Covering a molecule with small reduced density matrices: 8 electrons in 8 orbitals of triplet oxyallyl with its O–C2 bond stretched to 2.45 Å

Triplet oxyallyl (C₃H₄O, SMILES O=C([CH2])[CH2], with its heavy atoms numbered from the left), with its O–C2 bond stretched from 1.25 to 2.45 Å. Bond lengths in Å: C2–C3, C2–C4 1.43; C3–H5 1.07. We keep 8 electrons in 8 localized ROHF/6-31G* orbitals of the triplet, and freeze the other 22. Filled in the mean field: 1 = σ(C3–H5), 2 = σ(O–C2), 3 = π(C3–C2–C4). Half filled: 4 = p(O), 5 = p(C3) − p(C4). Empty: 6 = σ*(O–C2), 7 = π*(C3–C2–C4), 8 = σ*(C3–H5).

H = Σ h_pq E_pq + ½ Σ (pq|rs)(E_pq E_rs − δ_qr E_ps), where E_pq = a_p†a_q + b_p†b_q, and a and b annihilate up and down electrons. Our bounds are for this finite model, defined by these rounded integrals, with h_pq = h_qp, (pq|rs) = (qp|rs) = (rs|pq) and all others zero. Repulsion integrals under 8 were replaced by their mean field. All energies are in millihartree.
h11 = −2854, h22 = −2563, h33 = −2416, h44 = −2455, h55 = −2102, h66 = −2430, h77 = −2116, h88 = −1924, h12 = 7, h16 = 3, h18 = −185, h26 = 40, h28 = 6, h34 = −29, h35 = −207, h37 = 155, h47 = −20, h57 = −217, h68 = 51
(11|11) = 704, (11|22) = 194, (11|33) = 289, (11|44) = 155, (11|55) = 325, (11|66) = 236, (11|77) = 310, (11|88) = 647, (22|22) = 523, (22|33) = 256, (22|44) = 544, (22|55) = 200, (22|66) = 452, (22|77) = 264, (22|88) = 191, (33|33) = 407, (33|44) = 179, (33|55) = 345, (33|66) = 360, (33|77) = 414, (33|88) = 286, (44|44) = 810, (44|55) = 152, (44|66) = 395, (44|77) = 181, (44|88) = 153, (55|55) = 377, (55|66) = 261, (55|77) = 359, (55|88) = 318, (66|66) = 528, (66|77) = 380, (66|88) = 234, (77|77) = 441, (77|88) = 305, (88|88) = 650
(13|13) = 8, (15|15) = 21, (17|17) = 13, (18|18) = 156, (24|24) = 26, (26|26) = 173, (27|27) = 8, (35|35) = 94, (36|36) = 12, (37|37) = 99, (46|46) = 14, (57|57) = 100, (58|58) = 13, (67|67) = 16, (78|78) = 9
(11|12) = −16, (11|16) = 33, (11|18) = 8, (11|26) = −43, (11|28) = 8, (11|35) = 110, (11|37) = 33, (11|57) = 117, (11|68) = 11, (22|16) = −10, (22|18) = 11, (22|26) = 93, (22|28) = −10, (22|34) = 8, (22|37) = −59, (22|47) = 9, (33|16) = −8, (33|18) = 50, (33|26) = −95, (33|37) = −57, (44|26) = 208, (44|28) = −11, (44|34) = 15, (44|37) = −28, (44|47) = 19, (55|18) = 62, (55|26) = −56, (55|37) = 37, (66|12) = 8, (66|16) = −17, (66|18) = 27, (66|26) = −46, (66|37) = −105, (77|18) = 58, (77|26) = −105, (77|37) = −57, (88|12) = −13, (88|16) = 29, (88|18) = −16, (88|26) = −42, (88|28) = 10, (88|35) = 105, (88|37) = 32, (88|57) = 111, (88|68) = 10
(13|15) = 13, (13|17) = 10, (13|58) = 9, (15|17) = 16, (15|38) = 9, (15|58) = 14, (15|78) = 12, (16|35) = 8, (16|37) = 10, (16|57) = 9, (17|58) = 11, (17|78) = 10, (18|26) = −13, (18|35) = 29, (18|37) = 15, (18|57) = 33, (18|68) = 12, (23|67) = 9, (24|46) = 18, (26|37) = 43, (27|36) = 8, (27|67) = −10, (35|57) = 91, (36|67) = −13, (38|58) = 8, (58|78) = 11

We want to raise a lower bound on the energy E of the lowest triplet by treating small clusters of orbitals exactly. Which clusters should they be, and how much does it matter that they agree where they overlap? The variational 2-RDM (two-electron reduced density matrix) lower bound, or bootstrap, is a semidefinite program. Its unknowns are the one- and two-body moments (expectation values), and it minimizes ⟨H⟩ under conditions that the true state meets. The moments that it finds, the minimizer, need not be those of any state. They can be taken real, and averaged over spin rotations and the changes of orbitals' signs that leave H unchanged. For an open shell, averaging over rotations makes the program smaller but the bound weaker. We start with the sum rules ⟨N⟩ = 8, ⟨E_pq N⟩ = 8⟨E_pq⟩ and ⟨S²⟩ = 2, and with ⟨O†O⟩ ≥ 0 for every O that removes two electrons (the P condition), adds two (Q) or moves one (G). At each step we try several further conditions, and keep the cheapest that gains at least two thirds as much as the best.

For orbital 1, say, n1 = E11, m1 = 2 − n1, q1 = n1 − 1, S1 is its spin, and z1, s1 and d1 project on zero, single and double occupation. A configuration lists the number of electrons in each orbital. The upper bound comes from a trial state, here the lowest triplet eigenvector, at −12260.460. Its main configurations, with their weights rounded down, are 22211000 80.1%, 20211200 6.3%, 22111010 5.0%, 21211100 3.9%, 22011020 1.8%, 21111110 0.82%. Numbers are computed in floating point unless they are called proved. Proved bounds are rounded outwards. Unproved energies and gains can be off by 1 in their last digit, as we round them so that they add up. Working uses the printed numbers, an expectation value given without working uses the unrounded moments, and a 0 may be a small number rounded.

Step 1. P, Q and G give −12286.092, which leaves a gap of 25.632. We show a few of the moments, rounded, in units of 10⁻³. We mostly pick ones that differ a lot from the trial state's, or that a test below depends on.
moment | meaning | trial state | minimizer
z2 | σ(O–C2) empty | 71 | 96
m3n7 | holes in π(C3–C2–C4) times electrons in π*(C3–C2–C4) | 150 | 199
m3q5 | holes in π(C3–C2–C4) times excess electrons in orbital 5 | 1 | 23
S2·S5 | spin correlation of σ(O–C2) and orbital 5 | 11 | 42
S5·S6 | spin correlation of orbital 5 and σ*(O–C2) | −9 | 20
E73 | an electron from π(C3–C2–C4) to π*(C3–C2–C4) | 43 | 48
E62² | a pair from σ(O–C2) to σ*(O–C2) | −495 | −565
Against the trial state, the minimizer changes the terms of H that move no electrons by +28.74. Among the others, it saves most on moving a pair from σ(O–C2) to σ*(O–C2) (−12.11), then an electron from π(C3–C2–C4) to π*(C3–C2–C4) (−6.40), then two electrons from σ(O–C2) and π(C3–C2–C4) to σ*(O–C2) and π*(C3–C2–C4) (−6.00).

Erdahl's T1 condition is ⟨O†O + OO†⟩ ≥ 0 for any sum O of products of three annihilators. The three-body terms cancel. T2 is like T1, but for products of a creator followed by two annihilators. The negative eigenvalues of the whole T1 matrix, over spin orbitals, add up to −959 in those units, with most weight on products of the orbitals 357 (11%), 256 (9%), 246 (7%) and 267 (5%). Those of T2 add up to −4103, led by 3†35 (3%), 7†57 (3%), 7†37 (3%) and 3†37 (3%).

To find the numbered tests, we scan thousands of simple inequalities at the minimizer, and pick a few that it breaks, favouring short ones with a large estimated gain.

(1) An odd number of electrons in π(C3–C2–C4), orbital 5 and π*(C3–C2–C4) leaves a net spin. With Y = m3 − q5 − n7 and T = S3 + S5 + S7, Y + 2Tz is odd, so its square is at least 1, and averaging over rotations gives 3Y² + 4T² ≥ 3.
⟨Y²⟩ = ⟨1 + m3 + n7 + 2 z3 − s5 + 2 d7 − 2 m3q5 − 2 m3n7 + 2 q5n7⟩ = 1000 + 127 + 103 + 2(54) − 957 + 2(42) − 2(23) − 2(199) + 2(−1) = 19
⟨T²⟩ = ⟨¾ s3 + ¾ s5 + ¾ s7 + 2 S3·S5 + 2 S3·S7 + 2 S5·S7⟩ = ¾(19) + ¾(957) + ¾(20) + 2(−40) + 2(−2) + 2(−27) = 609
⟨3Y² + 4T² − 3⟩ = 3(19) + 4(609) − 3000 = −507, which is impossible. The trial state gives 31.

(2) The spin of orbital 5 can couple to σ(O–C2) only while that holds one electron, and S2·S5 is −¾ in a singlet and ¼ in a triplet. So S2·S5 ≤ ¼ s2.
⟨¼ s2 − S2·S5⟩ = ¼(35) − 42 ≈ −33, which is impossible. The trial state gives 1.7.

We can ask that a few orbitals have a positive reduced density matrix, with only the electron numbers and spins that the other orbitals can complete. Its higher moments are new unknowns, shared with any other condition on those orbitals.
A condition's cost is its number of Lagrange multipliers: one for an equation or inequality, and r(r + 1)/2 for each spin block with r rows, which makes 6304 for P, Q and G. Its least eigenvalue is that of its matrix at the current minimizer, in the moments' units, with a row for each distinct product of operators. Its gain is the rise in the bound when we add it and solve again. A density matrix has a row for each allowed state. Higher moments are chosen to make the least eigenvalue as large as possible, even where kept conditions share them.
We rank the small sets of orbitals by an estimate of their gain, and try the leading ones and a few others. Once we have kept two sets of four orbitals, we rank only sets of three, and try a set of four only if a test points to it or it was a runner-up in the last step.
condition | cost | least eigenvalue | gain
density matrix of {2,5} | 15 | −16 | 0.528
density matrix of {2,4,6} | 105 | −2.8 | 6.790
density matrix of {2,5,6} | 105 | −4.2 | 1.197
density matrix of {2,7,8} | 105 | −0.52 | 0.036
density matrix of {3,5,7} | 105 | −1.9 | 5.586
density matrix of {2,3,5,7} | 943 | −1.0 | 7.616
density matrix of {2,4,6,7} | 943 | −0.71 | 8.466
We keep the density matrix of {2,4,6}, and the gap falls to 18.842.

T2′ extends T2 by letting each of its two squares add its own single annihilators, on any of the same orbitals, to O. Braces limit O to some orbitals. Doublet or quartet limits O to that spin. Occupation probabilities are only the diagonal of a density matrix: each pattern of up and down electrons on the orbitals gets a nonnegative probability. Three-positivity is ⟨O†O⟩ ≥ 0 for every O with terms of degree one and three, with the three-body moments as new unknowns.
How much of that density matrix was needed? Each of these follows from it, and is tried in its place.
condition | cost | least eigenvalue | gain | part of its gain
occupation probabilities of {2,4,6} | 36 | −0.43 | 0.979 | 14%
T1 on {2,4,6} | 37 | −27 | 2.167 | 32%
quartet T2 on {2,4,6} | 45 | −9.6 | 0.581 | 9%
density matrices of {2,4}, {2,6} and {4,6} | 45 | −4.0 | 0.335 | 5%
T2′ on {2,4,6} | 606 | −34 | 4.260 | 63%
T1 on {2,4,6} plus T2′ on {2,4,6} | 643 | – | 4.361 | 64%
three-positivity on {2,4,6} | 1094 | −22 | 6.336 | 93%

Step 2.
moment | meaning | trial state | minimizer
z3 | π(C3–C2–C4) empty | 21 | 52
S2·S3 | spin correlation of σ(O–C2) and π(C3–C2–C4) | −4 | −9
S2·S5 | spin correlation of σ(O–C2) and orbital 5 | 11 | 50
S5·S6 | spin correlation of orbital 5 and σ*(O–C2) | −9 | 29
E62E73 | electrons from σ(O–C2) to σ*(O–C2) and from π(C3–C2–C4) to π*(C3–C2–C4) | −96 | −169

(3) The spin of π(C3–C2–C4) can't pair fully with σ(O–C2) and orbital 5 at once. They have spin j ≤ 1, and its product with a spin ½ is at least −(j + 1)/2. So S3·(S2 + S5) ≥ −s3.
⟨s3 + S2·S3 + S3·S5⟩ = 11 + (−9) + (−39) = −37, which is impossible. The trial state gives 25.3.

(4) W = 2 S3·S5 − S3·S6 vanishes unless π(C3–C2–C4) has an unpaired electron. If only orbital 5 has one too, W ≥ −3/2, and if only 6 has, W ≥ −¼. If both have, W is ¼ in the quartet and −¼ ± ½√7 in the doublets. So, rounding down, W ≥ −(13/8) s3.
⟨(13/8) s3 + 2 S3·S5 − S3·S6⟩ = (13/8)(11) + 2(−39) − 4 ≈ −64, which is impossible. The trial state gives 33.

An independent density matrix keeps its higher moments to itself, which matters only if it has two or more orbitals in common with another.
condition | cost | least eigenvalue | gain if independent | gain
density matrix of {1,4,5} | 105 | −0.56 | – | 0.137
density matrix of {2,3,5} | 105 | −4.5 | – | 1.203
density matrix of {2,4,5} | 105 | −4.7 | 0.791 | 0.809
density matrix of {3,5,6} | 105 | −1.9 | – | 0.912
density matrix of {3,5,7} | 105 | −2.0 | – | 4.453
density matrix of {1,3,5,7} | 943 | −0.51 | – | 5.311
density matrix of {2,4,6,7} | 943 | −0.65 | 1.676 | 1.676
density matrix of {3,5,7,8} | 943 | −0.51 | – | 4.935
We keep the density matrix of {3,5,7}, and the gap falls to 14.389.

Step 3.
moment | meaning | trial state | minimizer
z2 | σ(O–C2) empty | 71 | 79
S2·S5 | spin correlation of σ(O–C2) and orbital 5 | 11 | 44
S4·S7 | spin correlation of p(O) and π*(C3–C2–C4) | 11 | −25
E62 | an electron from σ(O–C2) to σ*(O–C2) | −112 | −119
E72E63 | electrons from σ(O–C2) to π*(C3–C2–C4) and from π(C3–C2–C4) to σ*(O–C2) | −55 | −147

The negative eigenvalues of T1 add up to −936, led by 256 (7%), 367 (6%), 246 (5%) and 267 (4%). Those of T2 add up to −3836, led by 6†26 (2%), 2†25 (2%), 2†26 (2%) and 5†26 (2%).

(5) W = S2·S3 − 2 S2·S5 vanishes unless σ(O–C2) has an unpaired electron. If only orbital 3 has one too, W ≥ −¾, and if only 5 has, W ≥ −½. If both have, W is −¼ in the quartet and ¼ ± ½√7 in the doublets. So, rounding down, W ≥ −(9/8) s2.
⟨(9/8) s2 + S2·S3 − 2 S2·S5⟩ = (9/8)(55) + (−19) − 2(44) ≈ −45, which is impossible. The trial state gives 31.

condition | cost | least eigenvalue | gain if independent | gain
density matrix of {1,4,6} | 105 | −0.53 | 0.075 | 0.078
density matrix of {2,3,5} | 105 | −3.8 | 0.561 | 0.564
density matrix of {2,4,5} | 105 | −3.9 | 0.595 | 0.614
density matrix of {2,5,6} | 105 | −3.8 | 0.602 | 0.602
density matrix of {1,3,5,7} | 943 | −0.13 | 0.858 | 0.858
density matrix of {2,3,5,6} | 943 | −0.96 | 1.117 | 1.133
density matrix of {2,5,6,7} | 943 | −0.96 | 0.935 | 0.945
density matrix of {3,5,7,8} | 943 | −0.14 | 0.482 | 0.482
The last addition has cut the gain of the density matrix of {1,3,5,7} from 5.311 to 0.858. We keep the density matrix of {2,3,5,6}, and the gap falls to 13.256.

Step 4.
moment | meaning | trial state | minimizer
z1 | σ(C3–H5) empty | 8 | 11
m3n6 | holes in π(C3–C2–C4) times electrons in σ*(O–C2) | 27 | 78
S1·S4 | spin correlation of σ(C3–H5) and p(O) | 0 | 5
S4·S7 | spin correlation of p(O) and π*(C3–C2–C4) | 11 | −6
E72E63 | electrons from σ(O–C2) to π*(C3–C2–C4) and from π(C3–C2–C4) to σ*(O–C2) | −55 | −139
Against the trial state, the minimizer changes the terms of H that move no electrons by +19.40. Among the others, it saves most on moving two electrons from σ(O–C2) and π(C3–C2–C4) to σ*(O–C2) and π*(C3–C2–C4) (−5.03), then an electron from σ(O–C2) to σ*(O–C2) (−3.99), then a pair from σ(O–C2) to σ*(O–C2) (−2.98).

(6) The spin of p(O) can couple to σ(C3–H5) only while that holds one electron. So S1·S4 ≤ ¼ s1.
⟨¼ s1 − S1·S4⟩ = ¼(2) − 5 = −4.5, which is impossible. The trial state gives 0.4.

condition | cost | least eigenvalue | gain if independent | gain
density matrix of {1,4} | 15 | −2.2 | – | 0.043
density matrix of {1,3,4} | 105 | −0.54 | – | 0.045
density matrix of {1,4,7} | 105 | −0.57 | – | 0.080
density matrix of {1,6,8} | 105 | −0.32 | – | 0.989
density matrix of {4,6,7} | 105 | −0.82 | 0.509 | 0.590
density matrix of {1,5,7,8} | 943 | −0.16 | 1.532 | 1.557
density matrix of {3,4,6,7} | 943 | −0.53 | 1.894 | 2.262
We keep the density matrix of {3,4,6,7}, and the gap falls to 10.994.

Step 5. The unit is now 10⁻⁴.
moment | meaning | trial state | minimizer
m1m3 | holes in σ(C3–H5) times holes in π(C3–C2–C4) | 29 | 391
m1n8 | holes in σ(C3–H5) times electrons in σ*(C3–H5) | 318 | 451
m3n8 | holes in π(C3–C2–C4) times electrons in σ*(C3–H5) | 27 | 395
S1·S4 | spin correlation of σ(C3–H5) and p(O) | 3 | 56
E72E63 | electrons from σ(O–C2) to π*(C3–C2–C4) and from π(C3–C2–C4) to σ*(O–C2) | −546 | −1245

The negative eigenvalues of T1 add up to −4898, led by 158 (5%), 138 (5%), 345 (5%) and 246 (4%). Those of T2 add up to −21700, led by 7†38 (3%), 3†17 (3%), 2†26 (2%) and 6†18 (2%).

(7) An odd number of electrons in σ(C3–H5), p(O) and σ*(C3–H5) leaves a net spin. With Y = m1 + q4 − n8 and T = S1 − S4 + S8, Y + 2Tz is odd, so 3Y² + 4T² ≥ 3.
⟨Y²⟩ = ⟨1 + m1 + n8 + 2 z1 − s4 + 2 d8 + 2 m1q4 − 2 m1n8 − 2 q4n8⟩ = 10000 + 239 + 253 + 2(111) − 9972 + 2(113) + 2(−1) − 2(451) − 2(1) = 62
⟨T²⟩ = ⟨¾ s1 + ¾ s4 + ¾ s8 − 2 S1·S4 + 2 S1·S8 − 2 S4·S8⟩ = ¾(17) + ¾(9972) + ¾(27) − 2(56) + 2(−1) − 2(48) = 7302
⟨3Y² + 4T² − 3⟩ = 3(62) + 4(7302) − 30000 = −606, which is impossible. The trial state gives 171.

condition | cost | least eigenvalue | gain if independent | gain
density matrix of {1,3,4} | 105 | −6.4 | 0.050 | 0.050
density matrix of {1,4,8} | 105 | −6.5 | – | 0.087
density matrix of {1,6,8} | 105 | −3.0 | – | 0.959
density matrix of {2,4,8} | 105 | −6.2 | 0.130 | 0.135
density matrix of {1,5,7,8} | 943 | −1.6 | 1.582 | 1.605
We keep the density matrix of {1,5,7,8}, and the gap falls to 9.389.

These five additions cost 3039. Leaving out each addition in turn would lose 5.743, 2.689, 0.777, 2.310 and 1.605. For comparison, P, Q and G would leave 9.808 with all of T1 at a cost of 15792, or 1.693 with all of T2′ at a cost of 164856.

For the member of the multiplet with Sz = S, which S₊ annihilates, instead of the average over rotations, P, Q and G alone would cost 18200 and leave an energy gap of 11.017.

For the conditions that we kept, the Lagrange multipliers write H as a constant plus terms with nonnegative expectation values (a sum-of-squares certificate, too long to print). Rounding them and the trial state, checking in exact arithmetic and rounding the result outwards proves −12269.850 ≤ E ≤ −12260.460.
Evaluating the certificate in the trial state shows where the remaining gap is, rounded so as to add up: 1.414 in P, 0.501 in Q, 5.437 in G, 0.246 in the density matrix of {2,4,6}, 0.477 in the density matrix of {3,5,7}, 0.195 in the density matrix of {2,3,5,6}, 0.625 in the density matrix of {3,4,6,7} and 0.494 in the density matrix of {1,5,7,8}.